Lower bounds from spin-reflection positivity for a C₁₂H₁₀ hydrocarbon with one square and one hexagon in the Hubbard model

The molecule is C₁₂H₁₀, with the SMILES C=Cc1ccc2c(c1C=C)C=C2. Its 12 carbons, numbered in that order, have one π orbital each, and the 13 bonds are 1–2–…–10, 11–12, 3–8, 6–12 and 7–11. The Hamiltonian is H = −t Σ hᵢⱼ + U Σ nᵢ↑nᵢ↓, where hᵢⱼ = Σσ (c†ᵢσ cⱼσ + h.c.) hops along a bond. Here t = 1 and U = 3, so energies are in units of t.

E(M) is the lowest energy of this finite lattice model with 12 π electrons and Sᶻ = M, that is, with total spin at least M. We certify these energies and the spin gap.

Bounds are rounded outwards (lower ones down, upper ones up), unless marked ≈. Differences and percentages come from the printed numbers, and errors marked < are rounded up.

Atoms 1, 3, 5, 7, 9 and 12 form one sublattice, against six in the other, and we start from half the difference, M = 0. Exchange particles and holes for the down spins, with a sign on one sublattice. A state becomes a 924×924 matrix W, indexed by the occupations a of six up electrons and b of six down holes. H acts as L(W) = TW + WT + D∘W, where T is the spinless hopping, ∘ multiplies entries, and D(a, b) = 18 − 3a·b. The cross term is minus a Gram matrix.

Replacing a Hermitian W by |W| can't raise that term and changes no other, so some lowest state has W₀ ⪰ 0 (Lieb). If W ≻ 0 and L(W) ⪰ eW, then E(0) tr(W₀W) = tr(W₀L(W)) ≥ e tr(W₀W). This matrix form of Barta's bound needs only 924×924 factorizations for 853,776 amplitudes. The Hückel levels are ±2.453, ±1.823, ±1.439, ±1.068, ±0.628 and ±0.232. W = 1 has L(W) = 2T, so the lowest six give e ≈ 2×(−7.643) = −15.286. The best determinant found gives −7.35031 and a converged Lanczos vector −8.53681. Errors below are measured from the latter, as shares of the correlation energy between the two, 1.18650.

The matrix exp(−βT) is a projected spin-density-wave state, and multiplying its entries by exp(−gD), a Gutzwiller factor, keeps it positive. With tr W² = 1 and δ = 10⁻⁷ added to the diagonal, the largest e and the Rayleigh quotient bracket E(0) (a dash is below −100):

β | g = 0 | g = 0.05 | g = 0.1 | g = 0.2 | g = 0.3
0.3 | [−10.8, −5.9] | [−11.2, −5.4] | [−11.6, −4.9] | [−12.3, −3.9] | [−13.0, −3.0]
0.5 | [−13.5, −7.3] | [−9.8, −7.0] | [−10.2, −6.7] | [−11.1, −5.7] | [−11.9, −4.6]
0.7 | [−48, −7.62] | [−14.7, −7.73] | [−9.37, −7.61] | [−10.3, −6.8] | [−11.2, −5.7]
1.5 | [–, −7.0] | [−51, −7.74] | [−21, −8.17] | [−10.4, −8.26] | [−10.4, −7.55]
3 | [–, −6.5] | [−68, −7.3] | [−34, −7.95] | [−21, −8.34] | [−16.4, −7.86]
10 | [–, −6.2] | [–, −7.1] | [–, −7.76] | [−73, −8.21] | [−53, −7.80]

The best lower bound here, at β = 0.7 and g = 0.1, errs by 70%, and the best upper bound, at β = 3 and g = 0.2, by 17%. The latter state's own lower bound is worse than that of W = 1. Lanczos vectors grown from W = 1 needn't be positive, so δ is tuned for their lower bounds.

steps | least eigenvalue of W | δ | E(0) ≥ | error | E(0) ≤ | error
4 | −0.03 | 0.1 | −11.61 | 259% | −6.949 | 134%
8 | −0.008 | 0.1 | −10.16 | 137% | −8.258 | 23%
12 | −0.005 | 0.1 | −11.83 | 278% | −8.504 | 2.8%
16 | −7×10⁻⁴ | 0.01 | −11.33 | 235% | −8.5346 | 0.19%
24 | −8×10⁻⁶ | 3×10⁻⁴ | −8.77 | 20% | −8.53680 | 0.00084%
32 | 4×10⁻⁷ | 3×10⁻⁵ | −8.586 | 4.1% | −8.53681 | <0.0009%

After 88 Lanczos steps, W's eigenvalues begin 0.729, 0.383, 0.234, 0.230 and 0.178. With δ = 10⁻⁹ it proves −8.53682 ≤ E(0) ≤ −8.53681, in 11 s. Other sectors go the same way.

M | size of W | free electrons | E(M) ≥ | E(M) ≤ | E(M) − E(M − 1)
0 | 924 | −15.286 | −8.5369 | −8.5368 | –
1 | 792 | −14.822 | −8.2126 | −8.2125 | [0.3242, 0.3244]
2 | 495 | −13.566 | −7.5027 | −7.5026 | [0.7098, 0.7100]
3 | 220 | −11.430 | −6.3436 | −6.3435 | [1.1590, 1.1592]
4 | 66 | −8.552 | −4.8140 | −4.8139 | [1.5295, 1.5297]
5 | 12 | −4.906 | −2.7215 | −2.7214 | [2.0924, 2.0926]
6 | 1 | 0.000 | 0.0000 | 0.0000 | [2.7214, 2.7215]

So the ground state is a singlet, and the lowest state of higher spin is 0.3242 to 0.3244 above it, against 0.464 for free electrons.